Bounds from concavity in the periodic Anderson model on the zigzag ladder at n = 2

Spin-½ electrons move on an infinite one-dimensional lattice. Each site i also has a second orbital, labelled i′. The bonds are of two types:
  α (first neighbours): j–(j+1), with t = 1
  β (second neighbours): j–(j+2), with t = 0.5
Each site has four bonds.

  H = −Σ_bonds t T_ij + Σ_sites [U₂ d_i′ + ε′ n_i′ − v T_ii′],

with T_ij = Σ_σ (c†_iσ c_jσ + h.c.), n_i = n_i↑ + n_i↓ and d_i = n_i↑ n_i↓. Here U₂ = 4, ε′ = −2 and v = 0.75. There are n = 2 electrons per site, and e is the ground-state energy per site. What do energy bounds at other values of U₂ prove about w = ⟨∂H/∂U₂⟩ per site, in any ground state at U₂ = 4?

Bounds on e and w are rounded outwards (lower ones down, upper ones up). Gaps come from the printed numbers.

Here w = ⟨d_i′⟩, averaged over equivalent terms. The ground state at U₂ = 4 is a trial state at any other U₂, so e(U₂) ≤ e(4) + (U₂ − 4)w. A lower bound at a larger U₂ therefore limits w from below, and one at a smaller U₂ from above.

Lower bounds come from Anderson's argument. In a symmetry-averaged state equivalent terms have equal means, so one cell of H − μ Σ (n_i + n_i′) has the same mean as any cluster operator h with the same total coefficient for each type of term. That mean is at least the lowest level of h over all particle numbers, or the sum of these if several clusters share h. The coefficients are optimized on the sites 0 1 (I) and 0 2 (II), and then on 0 1 2 3, there with T_ij and S_i·S_j allowed on further pairs (S_i the spin at i), in 13 s a point. Upper bounds are from matrix-product states of bond dimension up to 56. The gap between the two is given relative to the energy that the upper bound gains over uncorrelated sites, filled at random so as to minimize just the on-site terms.

At U₂ = 4, with sites numbered from 1 as listed, the coefficients on two sites, at μ = 0, round to
  h on I = −0.5(T_11′ + T_22′)/2 − T_12 + 2.67(d_1′ + d_2′)/2 − 1.17(n_1′ + n_2′)/2 + 0.17(n_1 + n_2)/2.
  h on II = −0.25(T_11′ + T_22′)/2 − 0.5 T_12 + 1.33(d_1′ + d_2′)/2 − 0.83(n_1′ + n_2′)/2 − 0.17(n_1 + n_2)/2.
With 0, 1, 2, … electrons the lowest levels are about 0.00, −1.05, −2.09, −2.66, −3.083, −2.49, −1.75, −0.55, 0.67 on I; 0.00, −0.65, −1.30, −1.71, −2.041, −1.87, −1.63, −1.15, −0.67 on II. The proved minima give e ≥ −3.0828 − 2.0415 ≥ −5.125.

At U₂ = 8, the coefficients on two sites, at μ = 0, round to
  h on I = −0.5(T_11′ + T_22′)/2 − T_12 + 5.33(d_1′ + d_2′)/2 − 1.17(n_1′ + n_2′)/2 + 0.17(n_1 + n_2)/2.
  h on II = −0.25(T_11′ + T_22′)/2 − 0.5 T_12 + 2.67(d_1′ + d_2′)/2 − 0.83(n_1′ + n_2′)/2 − 0.17(n_1 + n_2)/2.
The levels are about 0.00, −1.05, −2.08, −2.65, −3.062, −2.07, −0.91, 1.19, 3.33 on I; 0.00, −0.65, −1.29, −1.70, −2.031, −1.66, −1.21, −0.28, 0.67 on II. The proved minima give e ≥ −3.0619 − 2.0310 ≥ −5.093.

The table's other lower bounds, including all those on 4 sites, come from separate certificates that are not shown. Unless stated otherwise, what follows uses the better lower bound in each row.
U₂ | lower bound, 2 sites | lower bound, 4 sites | upper bound | uncorrelated sites | gap
0 | −5.512 | −4.967 | – | – | –
1 | −5.267 | −4.443 | – | – | –
2 | −5.180 | −4.036 | −3.907 | −3.248 | 20%
3 | −5.144 | −3.787 | – | – | –
4 | −5.125 | −3.674 | −3.560 | −2.803 | 15%
6 | −5.104 | −3.596 | – | – | –
8 | −5.093 | −3.568 | −3.434 | −2.603 | 16%
12 | −5.082 | −3.545 | – | – | –
16 | −5.076 | −3.535 | – | – | –

The chords from U₂ = 4 are:
  to 0: w ≤ (−3.560 + 4.967)/4 ≤ 0.352
  to 1: w ≤ (−3.560 + 4.443)/3 ≤ 0.295
  to 2: w ≤ (−3.560 + 4.036)/2 ≤ 0.238
  to 3: w ≤ (−3.560 + 3.787) ≤ 0.227
  to 6: w ≥ (−3.596 + 3.560)/2 ≥ −0.018
  to 8: w ≥ (−3.568 + 3.560)/4 ≥ −0.002
  to 12: w ≥ (−3.545 + 3.560)/8 ≥ 0.001
  to 16: w ≥ (−3.535 + 3.560)/12 ≥ 0.002
So 0.002 ≤ w ≤ 0.227, from U₂ = 16 and 3. The trial state has 0.082 (uncertified). With two sites the range is −0.127 to 0.488. The short chord to 6 is not the best, and over so small a step the gap 0.114 amounts to 0.057 in w.

At U₂ = 2 the best chords go to 3 and 0: w ≥ (−3.787 + 3.907) ≥ 0.120 and w ≤ (−3.907 + 4.967)/2 ≤ 0.530, against 0.297 in the trial state.
At U₂ = 8 the best chords go to 16 and 4: w ≥ (−3.535 + 3.434)/8 ≥ −0.013 and w ≤ (−3.434 + 3.674)/4 ≤ 0.060, against 0.011 in the trial state.
Thus w falls by at least 0.06 from U₂ = 2 to 8. Concavity also fills in the table: e(5) is at least the average of −3.674 and −3.596, so at least −3.635, and at most −3.560 + 1 × (0.227) ≤ −3.333.